Testing second-order perturbation theory for a Coulomb-plus-linear potential in three dimensions

(a) A particle in three dimensions has H = −∇² + V with V = 2r/3 − 16/r (ħ²/2m = 1). E₀ is its lowest energy with angular momentum ℓ = 3. Let C be the energy through second order in P = 2r/3. First order is too high and the second-order term is negative, which suggests E₀ ≥ C. Prove or refute this.
(b) As in (a), with V = r − 16/r and P = r.

Bounds are rounded outwards (lower ones down, upper ones up), energy variances are rounded up, and in the proof C is rounded towards E₀. Gaps and percentages come from the rounded numbers as printed.

(a) Writing ψ = r³Yf(r), with Y a spherical harmonic, makes f a radial function in 9 dimensions, with ∇²f = f″ + 8f′/r and weight r⁸.

Without P the state is φ = e^(−2r), at energy −4. Averaging over the normalized φ², ⟨rⁿ⁺¹⟩/⟨rⁿ⟩ = (n + 9)/4, so ⟨r⟩ = 9/4, ⟨r²⟩ = 45/8 and ⟨r³⟩ = 495/32. Then the first order is ⟨2r/3⟩ = 3/2. The correction gφ solves −∇²g + 4g′ = 3/2 − 2r/3, and matching powers gives g = −r²/12. The second order is
  ⟨g(P − 3/2)⟩ = ⟨−r³/18 + r²/8⟩ = −55/64 + 45/64 = −5/32
so C = −4 + 3/2 − 5/32 = −85/32 < −2.6562.

Let E₁ be the next level in this sector. The Coulomb potential V₀ = −20/r has levels eₙ = −100/(n + 4)². Since
  r(V − V₀ − 13/4) = 2r²/3 − 13r/4 + 4 = (2/3)(r − 39/16)² + 5/128 ≥ 0
min–max gives E₁ ≥ −4 + 13/4 = −3/4. If E₁ ≥ ρ, then (H − E₀)(H − ρ) ≥ 0, so a state of mean energy η < ρ and variance σ² gives Temple's bounds η − σ²/(ρ − η) ≤ E₀ ≤ η.

For f = φ = e^(−9r/4), (H + 81/16)f = (2r/3 + 2/r)φ. Averaging over the normalized φ², ⟨rⁿ⁺¹⟩/⟨rⁿ⟩ = 2(n + 9)/9, so ⟨1/r²⟩ = 81/224, ⟨1/r⟩ = 9/16, ⟨r⟩ = 2 and ⟨r²⟩ = 40/9. Then
  (f, (H + 81/16)f) = ⟨2r/3 + 2/r⟩ = 4/3 + 9/8 = 59/24
  ‖(H + 81/16)f‖² = ⟨4r²/9 + 8/3 + 4/r²⟩ = 160/81 + 8/3 + 81/56 = 27617/4536
so η = −81/16 + 59/24 = −125/48 and σ² = 27617/4536 − (59/24)² < 0.0451. Thus E₀ ≥ −125/48 − 0.0451/(−3/4 + 125/48) > −2.6285. That exceeds C, so the claim is true here.

So −2.6285 ≤ E₀ ≤ −2.6041, a gap of 0.47% of the kinetic energy (5.21). Numerically (uncertified) E₀ ≈ −2.61382. On the same scale the lower bound misses it by 0.28%, and the upper by 0.19%. C = −2.65625 lies below the numerical E₀ by 0.81% of that scale.

(b) Without P the state is φ = e^(−2r), at energy −4. Averaging over the normalized φ², ⟨rⁿ⁺¹⟩/⟨rⁿ⟩ = (n + 9)/4, so ⟨r⟩ = 9/4, ⟨r²⟩ = 45/8 and ⟨r³⟩ = 495/32. Then the first order is ⟨r⟩ = 9/4. The correction gφ solves −∇²g + 4g′ = 9/4 − r, and matching powers gives g = −r²/8. The second order is
  ⟨g(P − 9/4)⟩ = ⟨−r³/8 + 9r²/32⟩ = −495/256 + 405/256 = −45/128
so C = −4 + 9/4 − 45/128 = −269/128 < −2.101.

The Coulomb potential V₀ = −20/r has levels eₙ = −100/(n + 4)². Since
  r(V − V₀ − 4) = r² − 4r + 4 = (r − 2)² ≥ 0
min–max gives E₁ ≥ −4 + 4 = 0.

For f = φ = e^(−7r/3), (H + 49/9)f = (r + 8/(3r))φ. Averaging over the normalized φ², ⟨rⁿ⁺¹⟩/⟨rⁿ⟩ = 3(n + 9)/14, so ⟨1/r²⟩ = 7/18, ⟨1/r⟩ = 7/12, ⟨r⟩ = 27/14 and ⟨r²⟩ = 405/98. Then
  (f, (H + 49/9)f) = ⟨r + 8/(3r)⟩ = 27/14 + 14/9 = 439/126
  ‖(H + 49/9)f‖² = ⟨r² + 16/3 + 64/(9r²)⟩ = 405/98 + 16/3 + 224/81 = 97093/7938
so η = −49/9 + 439/126 = −247/126 and σ² = 97093/7938 − (439/126)² < 0.0923. Thus E₀ ≥ −247/126 − 0.0923/(247/126) > −2.008. That exceeds C, so the claim is true here.

So −2.008 ≤ E₀ ≤ −1.960, a gap of 0.84% of the kinetic energy (5.70). Numerically (uncertified) E₀ ≈ −1.9795. On the same scale the lower bound misses it by 0.50%, and the upper by 0.34%. C ≈ −2.1016 lies below the numerical E₀ by 2.1% of that scale.